Quantum Max Cut on a graph with 7 vertices and 15 edges

On 7 qubits, hᵢⱼ = (1 − SWAPᵢⱼ)/2 projects on a singlet. Bound the top eigenvalue λ of Σ hᵢⱼ over the 15 edges 1–2, 1–4, 1–6, 2–3, 2–4, 2–6, 3–4, 3–6, 3–7, 4–5, 4–6, 4–7, 5–6, 5–7, 6–7.

Bounds are rounded outwards (lower ones down, upper ones up). Percentages come from the printed bounds, and the share of λ that the matching achieves is rounded down.

Any state's score bounds λ from below. A maximum cut, {1,2,3,5,7} | {4,6}, misses 1–2, 2–3, 3–7, 4–6, 5–7, and scores 10/2 as a product state. Singlets on the matching 1–6, 3–7, 4–5 leave 1/4 on the other edges, and score 3 + 12/4 = 6.

From above, a star of d edges has Σh ≤ (d+1)/2, so the positive parts of 2⟨h⟩ − 1 form a fractional matching. Its dual, yᵢ + yⱼ ≥ 1 with y = 1/2 on every vertex, gives λ ≤ (15 + 3.5)/2 = 9.25.

Squares of Hermitian operators are nonnegative, and expand by h² = h and {hᵢⱼ, hᵢₖ} = (hᵢⱼ + hᵢₖ − hⱼₖ)/2. Images are under the 4 symmetries generated by (4 6) and (1 5)(2 7).
  (3 − h₁₂ − 2(h₁₄ + h₁₆))² = 9 − 3h₁₂ − 5(h₁₄ + h₁₆) − (h₂₄ + h₂₆) − 2h₄₆, weight 4, 2 images
  (9 − 5(h₂₃ + h₃₇) − 3(h₃₄ + h₃₆))² = 81 − 37.5(h₂₃ + h₃₇) − 25.5(h₃₄ + h₃₆) − 7.5(h₂₄ + h₂₆ + h₄₇ + h₆₇) − 12.5h₂₇ − 4.5h₄₆, weight 7
  (9 − 4(h₁₄ + h₄₅) − 3(h₂₄ + h₃₄ + h₄₇) − 5h₄₆)² ≤ 81 − 20(h₁₄ + h₄₅) − 16.5(h₂₄ + h₃₄ + h₄₇) − 22.5h₄₆ − 6(h₁₂ + h₅₇) − 10(h₁₆ + h₅₆) − 4.5(h₂₃ + h₃₇) − 7.5(h₂₆ + h₃₆ + h₆₇) (non-edges dropped), weight 6, 2 images
  (3 − 2(h₁₂ + h₁₄ + h₂₄))² = 9 − 6(h₁₂ + h₁₄ + h₂₄), weight 20, 4 images
The weighted sum is ≥ 0, with constant 2×4×9 + 7×81 + 2×6×81 + 4×20×9 = 2331. Dropping non-edges, each coefficient of −h should reach 320:
  1–2, 5–7: 4×3 + 2×6×6 + 2×20×6 = 324
  1–4, 1–6, 4–5, 5–6: 4×5 + 6×20 + 6×10 + 20×6 = 320
  2–3, 3–7: 7×37.5 + 2×6×4.5 = 316.5, short by 3.5 each
  2–4, 2–6, 4–7, 6–7: 4×1 + 7×7.5 + 6×16.5 + 6×7.5 + 20×6 = 320.5
  3–4, 3–6: 7×25.5 + 6×16.5 + 6×7.5 = 322.5
  4–6: 2×4×2 + 7×4.5 + 2×6×22.5 = 317.5, short by 2.5
Since h ≤ 1, λ ≤ (2331 + 9.5)/320 < 7.3141.

Diagonalization certifies 6.80901 ≤ λ ≤ 6.80902. Measured from the lower end, the stars are 36% off and these squares 7.4%. At level k of a hierarchy, a semidefinite program finds the best sum of squares of degree-k polynomials in Paulis or swaps:
  Pauli level 1 (10 moments): λ ≤ 8.6091, 26% off
  swap level 1 (47 moments): λ ≤ 6.9219, 1.7% off
  Pauli level 2 (47 moments): λ ≤ 6.8806, 1.1% off
  swap level 2 (81 moments, 0.3 s): λ ≤ 6.80902, <0.001% off

Uncertified ⟨h⟩ at swap level 1 (in brackets, the top eigenstate), for one edge of each symmetry class: 0.42 (0.25) on 1–2, 0.61 (0.63) on 1–4, 0.68 (0.65) on 2–3, 0.40 (0.45) on 2–4, 0.34 (0.33) on 3–4, 0.0004 (0.00) on 4–6. The relaxation puts 7.734 on the 21 pairs within {1…7}, where a total spin ≥ 1/2 allows (7 − 1)(7 + 3)/8 = 7.5. That constraint alone gives 6.8340, closing 78% of the gap.

Total spin 7/2 scores 0. For each lower total spin S, the top eigenvalue, and its bound from swap level 1 with ⟨hS²⟩ = S(S+1)⟨h⟩ imposed:
  S = 5/2, irrep [6,1], dimension 7 − 1 = 6: 3.5; bound 3.501
  S = 3/2, irrep [5,2], dimension 21 − 7 = 14: 6; bound 6.001
  S = 1/2, irrep [4,3], dimension 35 − 21 = 14: x/2 ≈ 6.809, where x² − 25x + 155 = 0; bound 6.810
Only S = 1/2 has a bound reaching λ.

By the printed squares alone, the matching achieves 6/7.3141 ≥ 82.0% of λ.